Order of two Bloch levels at Γ in a rectangular lattice with plane group pm

A particle in the infinite continuum has H = −∇² + V, with

V = 0.5 C₁ + 0.3 C₂ + 0.4 C₃
C₁ = cos x
C₂ = cos y
C₃ = cos x sin y

The coordinates are the phases bᵢ·r of the cell's reciprocal basis, so ∇² = ∂x² + 1.5∂y², with energies in units of ħ²b₁²/2m. Reciprocal vectors G = (h, j) have integer entries, and |G|² = h² + 1.5j².

At Bloch vector k = (0, 0), sector A is even under (x, y) → (−x, y). Sector B is odd under (−x, y). Bound their lowest levels, E_A and E_B, and Δ = E_B − E_A.

Bounds are rounded outwards (lower ones down, upper ones up). Percentages, and bounds on Δ for this V, come from the printed numbers.

Term by term V ≥ −(0.5×1 + 0.3×1 + 0.4×1) = −1.2, and subdividing the cell proves V ≥ v = −1.01.

Sector A has symmetrized waves of kinetic energy 0, 1, 1.5, …, of which eight are needed.

function | kinetic energy t | mean square
f₁ = 1 | 0 | 1
f₂ = cos x | 1 | 1/2
f₃ = cos y | 1.5 | 1/2
f₄ = sin y | 1.5 | 1/2
f₅ = cos x cos y | 2.5 | 1/4
f₆ = cos x sin y | 2.5 | 1/4
f₇ = cos 2x | 4 | 1/2
f₈ = cos 2x sin y | 5.5 | 1/4

C₁f₁ = f₂
C₂f₁ = f₃
C₃f₁ = f₆
Vf₁ = 0.5 f₂ + 0.3 f₃ + 0.4 f₆
C₁f₂ = (1/2) f₁ + (1/2) f₇
C₂f₂ = f₅
C₃f₂ = (1/2) f₄ + (1/2) f₈
Vf₂ = 0.25 f₁ + 0.2 f₄ + 0.3 f₅ + 0.25 f₇ + 0.2 f₈

So f₁ has energy θ = 0, and squared couplings (after normalization) w₂ = 0.5²/2 = 0.125, w₃ = 0.3²/2 = 0.045 and w₆ = 0.4²/4 = 0.04. Orthogonal to f₁ and f₂, H ≥ t + v ≥ 1.5 − 1.01 = 0.49. So E = −0.203 is a lower bound if the Schur complement of H − E on f₁ and f₂ is nonnegative. Each other function lowers that by at most the product of its couplings over t + v − E, which leaves [[a, b], [b, c]], with
a = 0.203 − 0.045/0.693 − 0.04/1.693 ≥ 0.1144
c = 0.6015 − 0.02/0.693 − 0.0225/1.693 − 0.03125/3.193 − 0.01/4.693 ≥ 0.5474
b = 0.25
As a > 0 and ac ≥ b², E_A ≥ −0.203. From above, f₁ + u f₂ has energy (0.5 u + 0.5 u²)/(1 + 0.5 u²), and u = −0.45 gives E_A ≤ −0.112.

Sector B starts at t = 1, 2.5, 2.5, …, of which seven are needed.

function | t | mean square
g₁ = sin x | 1 | 1/2
g₂ = sin x cos y | 2.5 | 1/4
g₃ = sin 2x | 4 | 1/2
g₄ = sin 2x sin y | 5.5 | 1/4
g₅ = sin 2x cos y | 5.5 | 1/4
g₆ = sin x cos 2y | 7 | 1/4
g₇ = sin 2x sin 2y | 10 | 1/4

C₁g₁ = (1/2) g₃
C₂g₁ = g₂
C₃g₁ = (1/2) g₄
Vg₁ = 0.3 g₂ + 0.25 g₃ + 0.2 g₄
C₁g₂ = (1/2) g₅
C₂g₂ = (1/2) g₁ + (1/2) g₆
C₃g₂ = (1/4) g₇
Vg₂ = 0.15 g₁ + 0.25 g₅ + 0.15 g₆ + 0.1 g₇

Here θ = 1, and w₂ = 0.3²/2 = 0.045, w₃ = 0.25² = 0.0625 and w₄ = 0.2²/2 = 0.02. Keeping g₁ and g₂, with E = 0.934 below 2.5 − 1.01:
a = 0.066 − 0.0625/2.056 − 0.02/3.556 ≥ 0.0299
c = 0.783 − 0.03125/3.556 − 0.01125/5.056 − 0.005/8.056 ≥ 0.7713
b = 0.15
As a > 0 and ac ≥ b², E_B ≥ 0.934. From above, g₁ + u g₂ has energy (1 + 0.3 u + 1.25 u²)/(1 + 0.5 u²), and u = −0.2 gives E_B ≤ 0.971.

So far 1.046 ≤ Δ ≤ 1.174, which already puts A lower. Now let P project on a sector's n functions of least kinetic energy, listed above or not. Ritz's upper bound ignores the rest. Schur's lower bound keeps the couplings to them, but lowers V to −1.01 among them. Aronszajn's lowers W = V + 1.01 ≥ 0 to WP(PWP)⁻¹PW, and also bounds the second level, which Temple's inequality needs.

sector | n | Ritz (upper) | Schur | Aronszajn | Temple | (upper − best lower)/splitting | time
A | 1 | 0.00 | −0.40 | −0.33 | −0.79 | 30% | 3 ms
A | 4 | −0.139 | −0.175 | −0.170 | −0.195 | 2.8% | 3 ms
A | 9 | −0.16228 | −0.16252 | −0.16251 | −0.16348 | 0.021% | 3 ms
A | 20 | −0.16248831 | −0.16248855 | −0.16248854 | −0.16249118 | 2.1×10⁻⁵% | 4 ms
B | 1 | 1.00 | 0.88 | 0.89 | 0.73 | 9.9% | 3 ms
B | 3 | 0.971 | 0.934 | 0.936 | 0.914 | 3.2% | 2 ms
B | 8 | 0.94532 | 0.94513 | 0.94514 | 0.94441 | 0.016% | 3 ms
B | 18 | 0.94515792 | 0.94515782 | 0.94515782 | 0.94515696 | 9.0×10⁻⁶% | 4 ms

Hence 1.10764613 ≤ Δ ≤ 1.10764646, and A is lower. Among all the levels at this k (uncertified), E_A is band 1 and E_B is band 2.

First-order perturbation theory gives Δ = 1. Second order gives 0 − 0.125/1 − 0.045/1.5 − 0.04/2.5 ≈ −0.171000 for A, which is provably too low, by about 0.77% of |Δ|. For B it gives 1 − 0.045/1.5 − 0.0625/3 − 0.02/4.5 ≈ 0.944722, which is provably too low, by about 0.039% of |Δ|.

With λV in place of V, the two unrounded second-order sums predict Δ ≈ 1 + 0.1157 λ².

λ | predicted | certified Δ
−1 | 1.12 | [1.10, 1.11]
0.25 | 1.01 | [1.00, 1.01]
0.5 | 1.03 | [1.02, 1.03]
1 | 1.12 | [1.10, 1.11]
2 | 1.46 | [1.36, 1.37]
4 | 2.85 | [1.98, 1.99]